Bottom of the lowest band, from local energies, in a tetragonal lattice with space group P4/ncc

A particle in the infinite continuum has H = −∇² + V, where

V = −1.5 C₁ + 1.5 C₂
C₁ = sin x sin 2z + sin y sin 2z
C₂ = sin 2x cos y sin z − cos x sin 2y sin z

The coordinates are the phases bᵢ·r of the cell's reciprocal basis, so ∇² = ∂x² + ∂y² + 0.75∂z², with energies in units of ħ²b₁²/2m. Reciprocal vectors G = (h, j, l) have integer entries, and |G|² = h² + j² + 0.75l². Bound the least energy E₀, which is measured from V's mean.

Bounds are rounded outwards (lower ones down, upper ones up). Percentages come from the printed numbers.

Term by term V ≥ −(1.5×2 + 1.5×2) = −6, and subdividing the cell proves V ≥ v = −3.01. To improve on E₀ ≥ −3.01, write H = (∇ + ∇S)†·(∇ + ∇S) + ε, with S real and periodic. Here ε = V + ∇²S − |∇S|² is the local energy of exp(−S). The first term is nonnegative and annihilates exp(−S), so min ε ≤ E₀ ≤ max ε (Barta).

Build S from C₁ and C₂. Each symmetrized wave C below has −∇²C = tC, so its coefficient in ∇Cᵢ·∇Cⱼ is that in CᵢCⱼ times (tᵢ + tⱼ − t)/2.

wave | t | size at most
C₁ | 4 | 2
C₂ | 5.75 | 2
C₃ = sin x sin y | 2 | 1
C₄ = cos 2z | 3 | 1
C₅ = cos 2x + cos 2y | 4 | 2
C₆ = sin x sin y cos 2z | 5 | 1
C₇ = cos 2x cos 2z + cos 2y cos 2z | 7 | 2
C₈ = sin 3x sin y + sin x sin 3y | 10 | 2
C₉ = cos 3x cos y cos z − cos x cos 3y cos z | 10.75 | 2
C₁₀ = cos 4z | 12 | 1
C₁₁ = sin 3x sin y cos 2z + sin x sin 3y cos 2z | 13 | 2
C₁₂ = sin x sin y cos 4z | 14 | 1
C₁₃ = cos 4x + cos 4y | 16 | 2
C₁₄ = cos 2x cos 4z + cos 2y cos 4z | 16 | 2
C₁₅ = cos 3x cos y cos 3z − cos x cos 3y cos 3z | 16.75 | 2
C₁₆ = sin 3x sin 3y | 18 | 1
C₁₇ = cos 4x cos 2z + cos 4y cos 2z | 19 | 2
C₁₈ = cos 4x cos 2y + cos 2x cos 4y | 20 | 2
C₁₉ = sin 3x sin 3y cos 2z | 21 | 1
C₂₀ = cos 4x cos 2y cos 2z + cos 2x cos 4y cos 2z | 23 | 2

C₁² = 1/2 + C₃ − (1/4) C₅ − (1/2) C₁₀ − C₁₂ + (1/4) C₁₄, so |∇C₁|² = 2 + 3 C₃ − (1/2) C₅ + C₁₀ + 3 C₁₂ − C₁₄
C₁C₂ = −(1/4) C₉ + (1/4) C₁₅, so ∇C₁·∇C₂ = (1/8) C₉ − (7/8) C₁₅
C₂² = 1/4 − (1/4) C₃ − (1/4) C₄ + (1/8) C₅ + (1/4) C₆ − (1/8) C₇ − (1/4) C₈ + (1/4) C₁₁ − (1/8) C₁₃ − (1/4) C₁₆ + (1/8) C₁₇ − (1/8) C₁₈ + (1/4) C₁₉ + (1/8) C₂₀, so |∇C₂|² = 23/16 − (19/16) C₃ − (17/16) C₄ + (15/32) C₅ + (13/16) C₆ − (9/32) C₇ − (3/16) C₈ − (3/16) C₁₁ + (9/32) C₁₃ + (13/16) C₁₆ − (15/32) C₁₇ + (17/32) C₁₈ − (19/16) C₁₉ − (23/32) C₂₀

For S = s₁C₁ + s₂C₂, ε has mean −2 s₁² − 1.4375 s₂², and its terms include C₁ times −1.5 − 4 s₁ and C₂ times 1.5 − 5.75 s₂.

The coefficients −0.375 and 6/23 would make ∇²S cancel V. Tuned for a term-by-term estimate, S = −0.29 C₁ + 0.26 C₂ gives
ε = −0.265375 − 0.34 C₁ + 0.005 C₂ − 0.172025 C₃ + 0.071825 C₄ + 0.0103625 C₅ − 0.054925 C₆ + 0.0190125 C₇ + 0.012675 C₈ + 0.01885 C₉ − 0.0841 C₁₀ + 0.012675 C₁₁ − 0.2523 C₁₂ − 0.0190125 C₁₃ + 0.0841 C₁₄ − 0.13195 C₁₅ − 0.054925 C₁₆ + 0.0316875 C₁₇ − 0.0359125 C₁₈ + 0.080275 C₁₉ + 0.0485875 C₂₀.
The waves add up to at most 2.3101 in size, so E₀ ≥ −2.576.

Tuned for the true minimum, S = −0.26 C₁ + 0.15 C₂ gives
ε = −0.16754375 − 0.46 C₁ + 0.6375 C₂ − 0.17608125 C₃ + 0.02390625 C₄ + 0.023253125 C₅ − 0.01828125 C₆ + 0.006328125 C₇ + 0.00421875 C₈ + 0.00975 C₉ − 0.0676 C₁₀ + 0.00421875 C₁₁ − 0.2028 C₁₂ − 0.006328125 C₁₃ + 0.0676 C₁₄ − 0.06825 C₁₅ − 0.01828125 C₁₆ + 0.010546875 C₁₇ − 0.011953125 C₁₈ + 0.02671875 C₁₉ + 0.016171875 C₂₀.
Subdivision proves −1.073 ≤ ε ≤ 0.99 everywhere.

Since min ε is concave in S, it can be maximized numerically, and then proved by subdivision. The listed waves join S in order of their terms' sizes in the last ε above. The shortfall is measured from the upper end of −0.3845 ≤ E₀ ≤ −0.3844, which Ritz's method and a Schur complement give in 522 fully symmetric functions (the ground state is positive, so it has that symmetry).

waves in S | rounded coefficients of C₁, C₂ | E₀ ≥ | relative shortfall | time
C₁ and C₂ | −0.26, 0.15 | −1.073 | 179% | 0.2 s
+ C₃, C₁₂ | −0.29, 0.23 | −0.718 | 87% | 0.8 s
+ C₁₀, C₁₄, C₁₅ | −0.33, 0.22 | −0.612 | 59% | 4.1 s
+ C₄, C₅, C₁₈, C₁₉, C₂₀ | −0.34, 0.23 | −0.528 | 37% | 0.8 s
+ C₆, C₇, C₈, C₉, C₁₁, C₁₃, C₁₆, C₁₇ | −0.34, 0.24 | −0.498 | 30% | 0.9 s
+ 20 more from the previous row's ε | −0.36, 0.25 | −0.412 | 7.2% | 2.3 s

Add one wave to C₁ and C₂ and optimize again, for six of the 18 others. C₃ with a rounded coefficient of −0.16 gives E₀ ≥ −0.751 (removing 47% of the shortfall), C₅ with 0.032 gives −0.822 (36%), C₁₀ with −0.029 gives −0.839 (34%), C₁₂ with −0.028 gives −0.837 (34%) and C₁₄ with 0.012 gives −0.840 (34%). C₁₅ removes little or nothing.

Second-order perturbation theory gives −1.5²×(1/2)/4 − 1.5²×(1/4)/5.75 ≈ −0.3791, which is provably too high, by about 1.4% of |E₀|.